Density-matrix bounds for LiSiH₂ as its Si–H bonds stretch, (5e, 8o)

The model geometry is planar C2v, with these bond lengths in Å: Li–Si 2.38; each Si–H 1.51. Angle: H1–Si–H2 102°. From there Si–H1 and Si–H2 are set to r = 1.3, 1.51, 1.8, 2.2, 2.6, 3 and 3.8 Å, the pieces moving rigidly. At each point H is the Coulomb Hamiltonian of 5 electrons in the 8 natural orbitals of a ²B₁ CASSCF/cc-pVDZ solution, with 7 inner orbitals (5 a₁, 1 b₁, 1 b₂) kept full. This finite model is defined by its integrals in double precision, and its lower bounds say nothing about the continuum.

Orbitals at 1.51 Å (C2v labels; main atomic weights; outer means beyond the valence shells):
1 (a₁): σ(Si–H); H 1s 50%, Si 3p 33%
2 (b₂): σ(Si–H); H 1s 58%, Si 3p 41%
3 (b₁): Si 3pπ
4 (a₁): σ*(Si–H); H 1s 48%, Si 3p 26%
5 (b₂): σ*(Si–H); Si 3p 54%, H 1s 37%
6 (a₁), 7 (b₂): outer
8 (b₁): outer Si d

E(r) is H's lowest doublet eigenvalue, in millihartree (mEh) from −297.497 hartree. The correlation energy will mean its depth below Φ, the high-spin determinant of these orbitals with most weight in that state. How do the lower bounds hold up along this path, and what do they prove about its shape?

Energy bounds are rounded outwards (lower ones down, upper ones up). The gaps and percentages that follow come from the printed numbers.

⟨H⟩ is linear in the one- and two-electron density matrices (the moments), so its minimum under conditions that every state obeys is a lower bound, here certified in interval arithmetic. The minimizing moments are called the optimum. With annihilators a, occupations n = a†a and their total N, ⟨B†B⟩ ≥ 0 for any linear combination B of monomials aa (D), a†a† (Q) or a†a (G). For aaa (T1) or a†aa (T2), the three-electron terms cancel in ⟨B†B + BB†⟩ ≥ 0. With S_z = S = 1/2, the sum rules are ⟨X(N↑ − 3)⟩ = ⟨X(N↓ − 2)⟩ = ⟨XS₊⟩ = 0 for X = 1 or a†a.

Full CI gives the trial state Ψ (²B₁), which is numerically exact, so the gaps below are the lower bounds' own slack.
r | natural occupations | weight of Φ | correlation energy | E ≤
1.3 Å | 1.98 1.98 1.00 0.02 0.02 0.01 0.01 0.00 | 0.97 | 43.5 | −6.565
1.51 Å | 1.97 1.97 1.00 0.03 0.02 0.01 0.01 0.00 | 0.97 | 46.9 | −46.452
1.8 Å | 1.95 1.95 1.00 0.05 0.04 0.01 0.01 0.00 | 0.94 | 55.9 | −17.179
2.2 Å | 1.88 1.87 1.00 0.14 0.10 0.01 0.01 0.00 | 0.87 | 78.0 | 58.333
2.6 Å | 1.72 1.71 0.99 0.32 0.24 0.01 0.01 0.00 | 0.71 | 119 | 115.824
3 Å | 1.48 1.47 0.99 0.56 0.47 0.01 0.01 0.01 | 0.47 | 179 | 145.518
3.8 Å | 1.17 1.13 0.99 0.86 0.82 0.01 0.01 0.01 | 0.20 | 294 | 159.872
At 3 Å and 3.8 Å, Φ is a poor reference. It may lie well above the Hartree–Fock determinant, which would make the relative gaps there look smaller.

Lower bounds, with each gap as a share of the correlation energy:
r | DQ | DQG | DQG+T1 | DQG+T1+T2
1.3 Å | −74.2 (155%) | −10.12 (8.2%) | −8.58 (4.6%) | −6.602 (0.085%)
1.51 Å | −109.0 (133%) | −49.77 (7.1%) | −48.453 (4.3%) | −46.493 (0.087%)
1.8 Å | −78.6 (110%) | −20.27 (5.5%) | −19.20 (3.6%) | −17.232 (0.095%)
2.2 Å | −3.5 (79%) | 54.57 (4.8%) | 55.84 (3.2%) | 58.239 (0.12%)
2.6 Å | 39.0 (65%) | 111.43 (3.7%) | 112.84 (2.5%) | 115.606 (0.18%)
3 Å | 29.1 (65%) | 140.89 (2.6%) | 142.82 (1.5%) | 145.266 (0.14%)
3.8 Å | 12.5 (50%) | 158.273 (0.54%) | 159.209 (0.23%) | 159.827 (0.015%)
mean seconds | 0.3 | 0.4 | 0.8 | 6.5

Next is the DQG optimum, uncertified. An eigenvalue is the least value of a condition's mean square over B with coefficients of norm 1 (– if above −10⁻⁵).
r | DQG gap | largest difference from Ψ's occupations | T1 eigenvalue | T2 eigenvalue | gap closed by T1
1.3 Å | 3.555 | 0.0036 | −0.0036 | −0.0051 | 43%
1.51 Å | 3.318 | 0.0032 | −0.0034 | −0.0064 | 40%
1.8 Å | 3.091 | 0.0035 | −0.0031 | −0.0071 | 35%
2.2 Å | 3.763 | 0.0097 | −0.0077 | −0.011 | 34%
2.6 Å | 4.394 | 0.017 | −0.024 | −0.033 | 32%
3 Å | 4.628 | 0.020 | −0.053 | −0.071 | 42%
3.8 Å | 1.599 | 0.036 | −0.069 | −0.11 | 59%

At 1.51 Å, Ψ has the leading weights |22100000⟩ 0.966, |11111000⟩ 0.0078, |20120000⟩ 0.0038 (digits are occupations of that point's natural orbitals, in order). The DQG optimum violates T2, for example on orbitals 1 [σ(Si–H)], 3 [Si 3pπ], 4 [σ*(Si–H)] and 8 [outer Si d]. Take B₁ = a†₁↓a₈↑a₄↑ and B₂ = a†₈↓a₈↑a₃↑ (braces are anticommutators).
rounded mean of | Ψ | DQG
{B₁†, B₁} = (1−n₁↓)n₄↑n₈↑ + n₁↓(1−n₄↑)(1−n₈↑) = n₁↓ − n₁↓n₄↑ − n₁↓n₈↑ + n₄↑n₈↑ | 0.9756 | 0.9809
{B₂†, B₂} = n₃↑n₈↑(1−n₈↓) + (1−n₃↑)(1−n₈↑)n₈↓ | 0.0009 | 0.0000
{B₁†, B₂} = [n₈↑ + (1−n₈↑)]a†₄↑a†₈↓a₃↑a₁↓ = a†₄↑a†₈↓a₃↑a₁↓ | −0.0196 | −0.0254
In the last column B₂ has a mean square of about zero, which by Cauchy–Schwarz leaves no room for such a cross term. For B = B₁ + 24B₂, ⟨B†B + BB†⟩ = 0.9809 + 576×0.0000 − 48×0.0254 = −0.2383, against 0.5532 in Ψ. Alone, this 2×2 block gives E ≥ −49.74, closing 0.9% of the gap.

That optimum also violates T1, for example on orbitals 1 [σ(Si–H)], 3 [Si 3pπ], 4, 5 [σ*(Si–H)] and 8 [outer Si d]. Take B₁ = a₅↑a₄↑a₁↑ and B₂ = a₈↑a₅↑a₃↑.
rounded mean of | Ψ | DQG
{B₁†, B₁} = n₁↑n₄↑n₅↑ + (1−n₁↑)(1−n₄↑)(1−n₅↑) = 1 − n₁↑ − n₄↑ − n₅↑ + n₁↑n₄↑ + n₁↑n₅↑ + n₄↑n₅↑ | 0.0054 | 0.0053
{B₂†, B₂} = n₃↑n₅↑n₈↑ + (1−n₃↑)(1−n₅↑)(1−n₈↑) | 0.0013 | −0.0001
{B₁†, B₂} = −[n₅↑ + (1−n₅↑)]a†₁↑a†₄↑a₈↑a₃↑ = −a†₁↑a†₄↑a₈↑a₃↑ | −0.0011 | −0.0015
The last column's −0.0001 for B₂ is already impossible, and the cross term makes it worse. For B = B₁ + 3B₂, ⟨B†B + BB†⟩ = 0.0053 − 9×0.0001 − 6×0.0015 = −0.0046, against 0.0105 in Ψ. Alone, this 2×2 block gains next to nothing.

At 3 Å, where the DQG gap is largest in mEh, Ψ has the leading weights |22100000⟩ 0.467, |11111000⟩ 0.142, |20120000⟩ 0.078. The DQG optimum violates T1, for example on orbitals 1 [σ(Si–H)] and 4, 5 [σ*(Si–H)]. Take B₁ = a₅↑a₄↓a₄↑ and B₂ = a₅↑a₁↓a₁↑.
rounded mean of | Ψ | DQG
{B₁†, B₁} = n₄↑n₄↓n₅↑ + (1−n₄↑)(1−n₄↓)(1−n₅↑) = 1 − n₄↑ − n₄↓ − n₅↑ + n₄↑n₄↓ + n₄↑n₅↑ + n₄↓n₅↑ | 0.541 | 0.582
{B₂†, B₂} = n₁↑n₁↓n₅↑ + (1−n₁↑)(1−n₁↓)(1−n₅↑) | 0.028 | −0.005
{B₁†, B₂} = [n₅↑ + (1−n₅↑)]a†₄↑a†₄↓a₁↓a₁↑ = a†₄↑a†₄↓a₁↓a₁↑ | −0.116 | −0.137
The last column's −0.005 for B₂ is already impossible, and the cross term makes it worse. For B = B₁ + 3B₂, ⟨B†B + BB†⟩ = 0.582 − 9×0.005 − 6×0.137 = −0.285, against 0.097 in Ψ. Alone, this 2×2 block gives E ≥ 141.07, closing 3.9% of the gap.

That optimum also violates T2, for example on orbitals 1 [σ(Si–H)] and 4, 5 [σ*(Si–H)]. Take B₁ = a†₁↑a₅↑a₄↑ and B₂ = a†₄↓a₅↑a₁↓.
rounded mean of | Ψ | DQG
{B₁†, B₁} = (1−n₁↑)n₄↑n₅↑ + n₁↑(1−n₄↑)(1−n₅↑) = n₁↑ − n₁↑n₄↑ − n₁↑n₅↑ + n₄↑n₅↑ | 0.557 | 0.582
{B₂†, B₂} = n₁↓(1−n₄↓)n₅↑ + (1−n₁↓)n₄↓(1−n₅↑) | 0.043 | 0.003
{B₁†, B₂} = [n₅↑ + (1−n₅↑)]a†₄↑a†₄↓a₁↓a₁↑ = a†₄↑a†₄↓a₁↓a₁↑ | −0.116 | −0.137
In the last column the cross term's size exceeds the Cauchy–Schwarz limit √(0.582×0.003) = 0.042. For B = B₁ + 3B₂, ⟨B†B + BB†⟩ = 0.582 + 9×0.003 − 6×0.137 = −0.213, against 0.248 in Ψ. Alone, this 2×2 block gives E ≥ 140.99, closing 2.2% of the gap.

At 3.8 Å, Ψ has the leading weights |22100000⟩ 0.203, |11111000⟩ 0.162, |20120000⟩ 0.121. The DQG optimum violates T1, for example on orbitals 1 [σ(Si–H)], 2 [σ(Li–Si, Si–H)] and 4, 5 [σ*(Si–H)]. Take B₁ = a₅↓a₄↓a₁↑ and B₂ = a₄↓a₄↑a₂↓.
rounded mean of | Ψ | DQG
{B₁†, B₁} = n₁↑n₄↓n₅↓ + (1−n₁↑)(1−n₄↓)(1−n₅↓) = 1 − n₁↑ − n₄↓ − n₅↓ + n₁↑n₄↓ + n₁↑n₅↓ + n₄↓n₅↓ | 0.049 | 0.015
{B₂†, B₂} = n₂↓n₄↑n₄↓ + (1−n₂↓)(1−n₄↑)(1−n₄↓) | 0.003 | −0.006
{B₁†, B₂} = −[n₄↓ + (1−n₄↓)]a†₁↑a†₅↓a₄↑a₂↓ = −a†₁↑a†₅↓a₄↑a₂↓ | −0.005 | −0.044
The last column's −0.006 for B₂ is already impossible, and the cross term makes it worse. For B = B₁ + B₂, ⟨B†B + BB†⟩ = 0.015 − 0.006 − 2×0.044 = −0.079, against 0.042 in Ψ. Alone, this 2×2 block, the better of two tried, gives E ≥ 158.309, closing 2.3% of the gap.

One point's lower bound and another's upper bound enclose E(3.8 Å) − E(1.51 Å), which the trial energies put at 206.324.
conditions | at least | at most | width over that
DQG | 158.273 − (−46.452) = 204.725 | 159.872 − (−49.77) = 209.642 | 2.4%
DQG+T1 | 159.209 − (−46.452) = 205.661 | 159.872 − (−48.453) = 208.325 | 1.3%
DQG+T1+T2 | 159.827 − (−46.452) = 206.279 | 159.872 − (−46.493) = 206.365 | 0.042%
DQG proves that 1.51 Å is the lowest of these points in this orbital space, whereas DQ cannot rule out 1.3 Å or 1.8 Å.